Free energy of the spin-½ Ising antiferromagnet in a tilted field on the edge-decorated diamond lattice at T = 3/2

The infinite edge-decorated diamond lattice has sites A to F in each cell (x,y,z). The bonds are A–B, A–F(0,0,−1), B–C, B–D, B–E(−1,0,0), C–F(0,−1,0), D–F, E–F and their translates, where a bare letter means cell 0. Each site has Pauli matrices X, Y, Z, and H is the sum of ZᵢZⱼ over bonds and −2 Xᵢ − 2 Zᵢ over sites. Bound f = −T ln tr e^(−H/T) per site.

Bounds are rounded outwards (lower ones down, upper ones up). Gaps and their scale Δ come from the printed numbers, and Δ is rounded up.

Cover the lattice with copies of a tile of N sites. The product of their Gibbs states gives Nf ≤ −T ln tr e^(−H_tile/T) + ⟨cut bonds⟩ (Gibbs–Bogoliubov). For a lower bound, put bonds related by H's symmetries in one class, and divide each coupling in the tile by the share of its class that the tiles keep. H is then the mean of that tiling's symmetric images, and as f is concave in H, Nf is at least the scaled tile's free energy.

The tile 1 = A, 2 = B, 3 = C, 4 = D, 5 = E, 6 = F has the trace e^(10.47) + e^(8.38) + e^(7.89) + e^(7.14) + e^(6.94) + … ≈ 47278, and the cut bonds add 0.429, so f ≤ −2.6194. Scaling 1–2, 2–3, 2–4, 4–6, 5–6 by 8/5 makes the trace e^(10.934) + e^(9.08) + e^(8.44) + e^(7.33) + e^(7.10) + … ≈ 75568, so f ≥ −2.8082.

Now order the sites by z, then y, then x, then letter. Give each a shield, a few earlier sites, and let h be its bonds to earlier sites plus its field. By strong subadditivity, f is at least the mean over sites of ⟨h⟩ − T[S(site and shield) − S(shield)]. Each term alone is at least −T ln λmax(R), where R is e^(−h/T) traced over the site.
A has the earlier neighbour F(0,0,−1), and R has eigenvalues 4.665, 11.15. Its shield then grows by E(−1,0,0), F(0,−1,0).
B has the earlier neighbours A, E(−1,0,0), and R has eigenvalues 4.057, 6.742 (×2), 19.77. Its shield then grows by F(0,−1,0).
C has the earlier neighbours B, F(0,−1,0), and R has eigenvalues 4.057, 6.742 (×2), 19.77.
D has the earlier neighbour B, and R has eigenvalues 4.665, 11.15. Its shield then grows by F(1,−1,0), F(0,1,−1).
E has no earlier neighbour, and R = 6.742. Its shield then grows by D, F(1,−1,0), F(1,0,−1).
F has the earlier neighbours E, D, and R has eigenvalues 4.057, 6.742 (×2), 19.77. Its shield then grows by F(0,1,−1).
So −(1/4) ln(11.15 × 19.77 × 19.77 × 11.15 × 6.742 × 19.77) gives f ≥ −3.93. The Markov entropy decomposition instead minimizes that mean over density matrices that agree wherever their images under H's symmetries overlap, with shields grown to k sites. Its gap to the best tiling's f ≤ −2.6194 is given relative to Δ = 1.70, the most that the best lower bound lets f lie below −T ln 2.
k | unknown averages | f ≥ | gap/Δ | time
1 | 37 | −2.7509 | 7.7% | 0.1 s
2 | 93 | −2.7476 | 7.5% | 0.3 s
3 | 378 | −2.7394 | 7.1% | 1 s

These are some uncertified averages in the density matrices that attain those bounds, with a dash where none of them holds the sites.
average | k = 1 | k = 2 | k = 3
⟨ZZ⟩ on A, B | −0.355 | −0.349 | −0.344
⟨X⟩ on A | 0.617 | 0.615 | 0.611
⟨Z⟩ on A | 0.673 | 0.681 | 0.697
⟨X⟩ on B | 0.755 | 0.760 | 0.773
⟨Z⟩ on B | −0.265 | −0.272 | −0.291
⟨ZZ⟩ on A, E(−1,0,0) | 0.530 | 0.504 | 0.515
⟨ZZ⟩ on F(0,0,−1), E(−1,0,0) | – | −0.212 | −0.220
⟨ZZ⟩ on B, F(0,−1,0) | 0.495 | 0.486 | 0.146
⟨ZZ⟩ on D, F(1,−1,0) | – | −0.215 | −0.224

With translations as the only lattice symmetry, k = 2 gives −2.7548. For comparison, the high-temperature series −T ln 2 − (14/3)T⁻¹ + (16/3)T⁻² − (31/9)T⁻³ is no bound. It is set beside the bounds on f here.
T | k = 2 ≥ | tiles ≤ | series
6 | −4.822 | −4.768 | −4.804
3 | −3.209 | −3.120 | −3.170
3/2 | −2.748 | −2.619 | −2.801
3/4 | −2.693 | −2.544 | −5.425
3/8 | −2.695 | −2.541 | −40.095